Exactly solvable pieces for the spin-1/2 Heisenberg model on an eight-coordinated tetragonal net, J = (−1, 2/3)

Spins 1/2 sit on an infinite eight-coordinated tetragonal net. Its 3D cell has two sites (A1, A2), and A2(−1,0,−1) is A2 shifted by (−1,0,−1) cells. Each cell's eight bonds form two symmetry classes:
class 1, J₁ = −1: A1–A2, A1–A2(−1,0,−1), A1–A2(0,1,−1), A1–A2(−1,1,1) (making separate nets)
class 2, J₂ = 2/3: A1–A1(1,0,0), A1–A1(1,0,−1), A2–A2(0,1,0), A2–A2(0,1,1) (making sheets)
H = Σ J Sᵢ·Sⱼ counts each bond once, with ħ = 1. Bound the ground-state energy per site, e.

Decimal bounds are rounded outwards (lower ones down, upper ones up). Gaps and percentages come from the printed numbers.

Let cₖ be the mean of ⟨S·S⟩ over class k. The classes have 2 and 2 bonds per site, so e = −2c₁ + (4/3)c₂. An operator inequality on a small piece, averaged over its symmetry copies, constrains c₁ and c₂ in any state. Minimizing e under such constraints gives a lower bound. A piece's sites are numbered as listed, and a sum of spins shares its letter with its quantum number.

Single bonds allow −3/4 ≤ c₁, c₂ ≤ 1/4, so e ≥ −3/2, with the optimum c = (1/4, −3/4).

Stars.
(a) On the four-arm star {A1, A1(1,0,0), A1(−1,0,0), A1(1,0,−1), A1(−1,0,1)}, K = S₂+S₃+S₄+S₅ and T = S₁+K give S₁·K = (1/2)T(T+1) − (1/2)K(K+1) − 3/8, with minimum −3/2 at (K, T) = (2, 3/2) (next −1 at (1, 1/2), then 0 at (0, 1/2)). Its four bonds of class 2 give 4c₂ ≥ −3/2, which the last optimum's −3 violates.
By c₁ ≤ 1/4 and (a), e = 2(−c₁) + (1/3)(4c₂) ≥ −1/2 − 1/2 = −1, now at c = (1/4, −3/8).

Complete multipartite pieces.
(b) On the square {A1, A1(0,0,1), A1(1,0,0), A1(−1,0,1)} (opposite corners first), K = S₁+S₂, L = S₃+S₄ and T = K+L give K·L = (1/2)T(T+1) − (1/2)L(L+1) − (1/2)K(K+1), with minimum −2 at (K, L, T) = (1, 1, 0) (next −1 at (1, 1, 1)). Its four bonds of class 2 give 4c₂ ≥ −2, which the last optimum's −3/2 satisfies.
They gain nothing, as c = (1/4, −3/8) still satisfies both inequalities kept for these pieces. The other is 2c₁ + 2c₂ ≥ −2, from equal weights on the square {A1, A2(−1,0,0), A1(−1,0,0), A2(−1,1,1)} (opposite corners first).

Trial states give upper bounds.
Point the spins in a plane, with A1 at 0°, A2 at 15°, and turn them by 130°, 230° and 265° per cell along the three axes. Then c₁ = (1/16)cos 15° + (3/16)cos 20° and c₂ = (1/8)cos 130° + (1/8)cos 135°, so e ≤ −0.6981.
Put the whole cell up, reversing with each step along the first or second axis. Then 2 of 4 and 4 of 4 bonds are antiparallel, so c = (0, −1/4) and e ≤ −1/3 < −0.3333.
On each antiparallel bond of class 2, with i up and j down, now apply exp(−2iθ SˣᵢSʸⱼ), and write s = sin θ, u = cos θ. These gates commute, and a partner of spin S shortens a site's mean spin by u^(2S). Summing 2S over a site's partners gives m = 4. With g = uᵐ⁻¹, a gated bond's ⟨S·S⟩ is multiplied by gᵢgⱼ + s(gᵢ + gⱼ), and any other's by u^(2S) for each partner that its ends don't share:
  c₁ = 0
  c₂ = −(1/4)u⁶ − (1/2)su³
At s = 0.27, c ≈ (0, −0.3197) and e ≤ −0.4262.

Each row keeps the pieces above it, except in the last column. Gaps run from the exact fractions above to the −0.6981 of the coplanar state, relative to its magnitude.
pieces added | inequalities kept for these pieces (the strongest for each left side) | e ≥ | gap | e ≥ from these and single bonds
single bonds | 4 | −1.5000 | 115% | −1.5000
stars | 7 | −1.0000 | 43% | −1.0000
complete multipartite pieces | 2 | −1.0000 | 43% | −1.1667
The last column also rests on:
  for complete multipartite pieces, e = 2(−c₁) + (1/3)(4c₂) ≥ −1/2 − 2/3 = −7/6
Of the inequalities kept in all rows together, six aren't printed above, as no bound in the table needs them.

So −1.0000 ≤ e ≤ −0.6981. The coplanar state, with c ≈ (0.2366, −0.1687), leaves slack 0.0134 in c₁ ≤ 1/4 and 0.8252 in (a). Multiplied by 2 and 1/3, that is 9% and 91% of the gap of 0.3019. With e ≤ −0.6981, single bonds and the lettered inequalities force c₁ ≥ 0.099; −0.375 ≤ c₂ ≤ −0.148.